Free energy of the four-state Potts antiferromagnet on the square lattice

The infinite square lattice has a site at each integer (x,y). Bonds join sites that differ by (1,0) or (0,1). Each site has one of the colours a, b, c, d, and δᵢⱼ is 1 for equal colours and 0 otherwise. The Boltzmann weight has a factor (1/5)^δᵢⱼ for each bond. Z sums these weights on a box of N sites with free boundaries. Bound p = lim (ln Z)/N, which is −βf per site.

Bounds are rounded outwards (lower ones down, upper ones up). Gaps and percentages come from the printed numbers, unless stated otherwise.

Label sublattices by x + y mod 2, and give the states a, b, c, d independent probabilities (1/36, 17/36, 1/36, 17/36) on sublattice 0; (17/36, 1/36, 17/36, 1/36) on sublattice 1. By Gibbs–Bogoliubov, p is at least any state's entropy plus its mean log weight, here 0.9077 + (17/162) ln(1/5), so p ≥ 0.7388.

Order the sites by y, then x, and write the weight as a product of one factor W per site, which depends on that site and on a few earlier ones, its shield. Summing over the last site turns its W into a number R(shield), and so on backwards, so each site multiplies Z by between min R and max R. Moving a positive factor from some sites in one W to their translates in another leaves p unchanged, and can make R more even. Site 0 is the origin, and its shield is the first k of 1, 2, … = (−1,0), (0,−1), (1,−1), (2,−1), (3,−1), (−2,0), (4,−1), (−3,0). Shield states are listed up to permuting the colours.

With nothing moved, only the sites that interact with site 0 matter.
W = (1/5)^(δ₀₁ + δ₀₂), so R(aa) = 1/25 + 3 = 76/25, R(ab) = 2×1/5 + 2 = 12/5.
Hence 12/5 ≤ e^p ≤ 76/25, and 0.875 ≤ p ≤ 1.112.

At k = 3, move factors from 1,2 to 0,3.
W = (1/5)^(δ₀₁ + δ₀₂) · (26/21)^(δ₀₃ − δ₁₂), so R(aaa) = 1/25 + 3×21/26 = 1601/650, R(aab) = 21/650 + 1 + 2×21/26 = 1721/650, R(aba) = R(abb) = 26/105 + 1/5 + 2 = 257/105, R(abc) = 2×1/5 + 26/21 + 1 = 277/105.
Hence 257/105 ≤ e^p ≤ 1721/650, and 0.895 ≤ p ≤ 0.974.

At k = 4, move factors from 1,2 to 0,3; 1,3 to 0,4 and 2,3 to 1,0.
W = (1/5)^(δ₀₁ + δ₀₂) · (9/7)^(δ₀₃ − δ₁₂) · (16/17)^(δ₀₄ − δ₁₃) · (17/18)^(δ₀₁ − δ₂₃), so R(aaaa) = 0.040 + 3×0.875 = 2.665, R(aaab) = 2.616, R(aaba) = 2.583, R(aabb) = 0.029 + 0.941 + 2×0.778 = 2.526, R(aabc) = 2.539, R(abaa) = 2.580, R(abab) = 2.583, R(abac) = 2.533, R(abba) = 2.578, R(abbb) = 2.574, R(abbc) = 2.528, R(abca) = 2.663, R(abcb) = 2.663, R(abcc) = 2.599, R(abcd) = 2.616.
Hence, rounding outwards, 2.526 ≤ e^p ≤ 2.665, and 0.926 ≤ p ≤ 0.981.

Next, arbitrary moved factors are optimized for each side separately, the lower one by a local search. The upper bound is then the Markov entropy decomposition, which replaces the entropy per site by that of a site given its shield. Gaps are relative to Δ = p − 0.5816, the gain over uniformly random states, which is 0.371 at the midpoint of the best bounds.
k | shield states | p ≥ | p ≤ | gap/Δ | time
2 | 2 | 0.875 | 1.112 | 64% | 0.08 s
3 | 5 | 0.895 | 0.969 | 20% | 0.08 s
4 | 15 | 0.940 | 0.965 | 6.7% | 0.1 s
5 | 51 | 0.942 | 0.965 | 6.2% | 0.1 s
6 | 187 | 0.9484 | 0.9553 | 1.9% | 0.2 s
7 | 715 | 0.9489 | 0.9547 | 1.6% | 0.3 s
8 | 2,795 | 0.9513 | 0.9534 | 0.57% | 2 s

Adding (1,−1) at k = 3 divides the gap by 3.2, while adding (3,−1) at k = 5 removes 8.0% of it. The Bethe approximation, 0.9400, lies 3.0% of Δ below the best lower bound. At k = 6, the upper bound is 1.112 with nothing moved, no better with one-site factors, 0.9610 with pairs, 0.9556 with triples and 0.9553 with four-site factors, as with all factors. Leaving one site that doesn't interact with site 0 out of the k = 6 shield raises the unrounded upper bound by these shares of Δ: (1,−1) 31%, (2,−1) 3.5%, (3,−1) 2.5%, (−2,0) 2.5%.

The local distribution that attains the k = 8 upper bound has, uncertified, ⟨δᵢⱼ⟩ = 0.054, against 0.052 in the product state. With the weight (1/5)^(δᵢⱼ) changed to w^(δᵢⱼ), w = 2/11 gives p ≤ 0.9437 and w = 11/50 gives p ≤ 0.9642. As p is convex in ln w, with slope 2⟨δᵢⱼ⟩, chords to p ≥ 0.9513 prove 0.039 ≤ ⟨δᵢⱼ⟩ ≤ 0.068, averaged over bonds. For the entropy s = p − 2⟨δᵢⱼ⟩ ln(1/5) that means 1.076 ≤ s ≤ 1.173, out of ln 4 = 1.386.